A stack of three layers of electrons

Fermions with the Coulomb interaction fill parallel planes, each with density 1/(πr_s²) and a neutralizing background in that plane, with no tunnelling. In Hartree units, we bound the ground-state energy per particle, ε, for d = 1, 2 and 5.

Layer | Height z | Charge | r_s | Flavours | Principal masses
1 | 0 | −1 | 2 | 1 | 1, 5
2 | d | −1 | 3 | 4 | 1, 9
3 | 3d | −1 | 1.5 | 2 | 1, 9

Bounds on ε are rounded outwards (lower ones down, upper ones up). Gaps and the trial's gain come from the printed numbers.

A layer with ν flavours has kinetic energy at least t = 1/(ν m r_s²), and its Fermi sea has the exchange energy −8/(3π√ν r_s), with m the masses' geometric mean and exchange reduced by the ellipse. From above, each layer is independently a sea, a polarized sea or a crystal (a polarized determinant of Gaussians on a triangular lattice). Let x be its share of the particles.

Layer | Share x | t | Exchange | Best state | Kinetic | Potential
1 | 9/29 | 0.11180 | −0.408 | sea | 0.1118 | −0.4078
2 | 4/29 | 0.00926 | −0.131 | crystal | 0.0777 | −0.3056
3 | 16/29 | 0.07407 | −0.372 | polarized | 0.1481 | −0.5259
So Σxt = 0.07684 and ε ≤ −0.331.

From below (Onsager, Lieb–Narnhofer), smear each charge of layer i, and its background, over a ball of radius Rᵢ, and let zᵢⱼ be the layers' distances. By Newton's theorem that can only lower repulsion. The smeared energy is positive, once the self-energies 3x/(5R) are added. A sheet's potential is −2πn|z|, so unsmearing the backgrounds costs xᵢ⟨|zᵢⱼ + h − h′| − zᵢⱼ⟩/r_s,j² for each ordered pair of layers, h and h′ being heights in their balls. Within a layer that's 18xR/(35r_s²). For hollow shells 3/5 and 18/35 become 1/2 and 2/3.

d = 1 | 1 | 2 | 3
R | 1.88 | 1.81 | 1.59
R/r_s | 0.94 | 0.60 | 1.1
self-energy | 0.09905 | 0.04572 | 0.20820
own background | 0.07501 | 0.01427 | 0.20051
The overlap 1–2 (1.88 + 1.81 > 1) costs 0.01776, 2–3 (1.81 + 1.59 > 2) costs 0.00221 and 1–3 (1.88 + 1.59 > 3) costs 0.00002. So ε ≥ 0.07684 − 0.35297 − 0.28979 − 0.01999, which certifies −0.586.

d = 2 | 1 | 2 | 3
R | 2.01 | 2.38 | 1.62
R/r_s | 1.0 | 0.79 | 1.1
self-energy | 0.09264 | 0.03477 | 0.20434
own background | 0.08020 | 0.01876 | 0.20430
The overlap 1–2 (2.01 + 2.38 > 2) costs 0.00584. So ε ≥ 0.07684 − 0.33175 − 0.30326 − 0.00584, which certifies −0.565.

d = 5 | 1 | 2 | 3
R | 2.16 | 3.24 | 1.62
R/r_s | 1.1 | 1.1 | 1.1
self-energy | 0.08621 | 0.02554 | 0.20434
own background | 0.08619 | 0.02554 | 0.20430
The overlap 1–2 costs less than 0.00001. So ε ≥ 0.07684 − 0.31609 − 0.31603 − 0.00001, which certifies −0.556.

ε ≥ | d = 1 | d = 2 | d = 5
equal shells | −0.616 (R = 1.36) | −0.597 (R = 1.46) | −0.595 (R = 1.49)
unequal shells | −0.614 | −0.590 | −0.581
unequal balls | −0.586 | −0.565 | −0.556
best gap/0.408, the trial's gain over Σxt | 63% | 57% | 55%